Quantum bond vibrations in a C₁₈H₁₂ skeleton with one four-membered ring, one five-membered ring and two eight-membered rings

In a Su–Schrieffer–Heeger model without Coulomb terms, 18 π electrons in all, each of spin ½, move on 18 carbon atoms, bonded along 1–2–3–4–5–6–7–8–9–10–1, 2–9, 5–18–17–16–6, 7–11–12–13–14–15–16. The one-electron matrix h has −t on each of the 21 bonds, and each t is the coordinate of its own untruncated oscillator, with the potential (t − 1)²/κ and the quantum ω. In units of an unstrained bond's hopping, κ = 0.4 and ω = 0.2. Enclose the ground energy E, counted from the free oscillators' zero-point energy.

Bounds are rounded outwards (lower ones down, upper ones up), and both terms of a bond's energy are rounded so as to lower it. The tables' gaps come from the printed numbers.

At t = 1, det(x + h) = x²(x¹⁶ − 21x¹⁴ + 178x¹² − 2x¹¹ − 785x¹⁰ + 26x⁹ + 1934x⁸ − 122x⁷ − 2650x⁶ + 254x⁵ + 1888x⁴ − 226x³ − 602x² + 64x + 61). The occupied Hückel levels are −2.479, −2.226, −1.839, −1.619, −1.431, −0.962, −0.693, −0.583, 0, which before rounding give −23.665. A Lewis structure that doubles 1–10, 2–9, 3–4, 5–6, 7–8, 11–12, 13–14, 15–16, 17–18, at t = 1.4, gives E ≤ −9·2.4 = −21.6.

At any geometry the electrons' energy is at least −tr|X|, with X = h − μ, and tr|X| ≤ tr(A + XA⁻¹X)/2 for every matrix A > 0. That is quadratic in the t's, so H lies above a set of softened harmonic oscillators. For μ = 0 and a diagonal A, each atom adds −A/2. A bond gains −ct², with c the mean of 1/A on its two atoms, and its ground energy is −c/(1 − κc) + (ω/2)(√(1 − κc) − 1).
A = 1.9, as in McClelland's bound, gives E ≥ −18·0.95 − 21(0.6667 + 0.0112) = −31.3359. Better, take A = 1.8 on the twelve atoms with two bonds and 2.2 on the six atoms with three bonds:
seven bonds of type 2–2: c = 5/9, 1 − κc = 7/9, energy −0.7143 − 0.0119
ten bonds of type 2–3: c = 50/99, 1 − κc = 79/99, energy −0.633 − 0.0107
four bonds of type 3–3: c = 5/11, 1 − κc = 9/11, energy −0.5556 − 0.0096
So E ≥ −(12·1.8 + 6·2.2)/2 − 7·0.7262 − 10·0.6437 − 4·0.5652 = −31.1812.

From above, relaxing the bonds to t = 1 + κp, with p the bond order, moves the levels to −3.01, −2.69, −2.29, −1.98, −1.77, −1.23, −0.86, −0.78, −0.13, at an elastic cost of 2.917. From the unrounded levels, that determinant gives E ≤ −26.538, and mixing in states with one phonon and one electron–hole pair gives E ≤ −26.639 (20 ms). The unrounded levels' HOMO–LUMO gap goes from 0 to 0.213. The tables give upper minus lower bound relative to the upper bound's gain over Hückel, here 2.974. The choice A = |X|, with μ at the Fermi level, makes the inequality exact at one geometry. At the relaxed one its diagonal is 1.47, 1.72, 1.63, 1.50, 1.91, 1.76, 1.87, 1.57, 1.78, 1.44, 1.50, 1.60, 1.55, 1.60, 1.53, 1.86, 1.60, 1.56. The first two rows are worked above, and the last bound is a separate certificate with a full matrix A.
A | E ≥ | gap
a number | −31.3359 | 158%
by number of bonds | −31.1812 | 153%
|X| with every t ≈ 1.22 | no bound: A is singular | undefined
|X| at the relaxed geometry | no bound: the oscillators are unstable | undefined
optimized (9 ms) | −27.209 | 19%

The optimized A leaves frequencies of 0.51 to 0.91 times ω. Against the determinant it loses 0.671, 24% of that in the potential's minimum and 76% in zero-point energy, while the phonon admixture gains 0.101. Uncertified:
bonds | relaxed t | mean t in the lower bound
1–2 | 1.14 | 1.18
1–10 | 1.33 | 1.27
2–3 | 1.28 | 1.26
2–9 | 1.15 | 1.11
3–4 | 1.24 | 1.25
4–5 | 1.24 | 1.22
5–6 | 1.20 | 1.20
5–18, 7–8 | 1.19 | 1.20
6–7 | 1.12 | 1.18
6–16 | 1.26 | 1.19
7–11 | 1.30 | 1.22
8–9, 17–18 | 1.30 | 1.29
9–10 | 1.12 | 1.17
11–12 | 1.18 | 1.25
12–13 | 1.32 | 1.25
13–14 | 1.17 | 1.24
14–15 | 1.33 | 1.26
15–16 | 1.15 | 1.21
16–17 | 1.20 | 1.21

one change | range of relaxed t | E ≥, relaxed A | E ≥, optimized A | E ≤ | gap
ω = 0.03 | as above | unstable | −26.701 | −26.556 | 5.0%
ω = 0.3 | as above | unstable | −27.451 | −26.680 | 26%
ω = 0.5 | as above | unstable | −27.885 | −26.751 | 37%
ω = 1 | as above | unstable | −28.831 | −26.885 | 60%
κ = 0.1 | 1.03 to 1.08 | unstable | −24.661 | −24.407 | 34%
κ = 0.2 | 1.06 to 1.16 | unstable | −25.529 | −25.149 | 26%
κ = 0.3 | 1.09 to 1.25 | unstable | −26.375 | −25.893 | 22%
κ = 1.2 | 1.30 to 2.09 | unstable | −33.782 | −32.760 | 11%
κ = 1.5 | 1.36 to 2.38 | unstable | −36.261 | −35.145 | 9.7%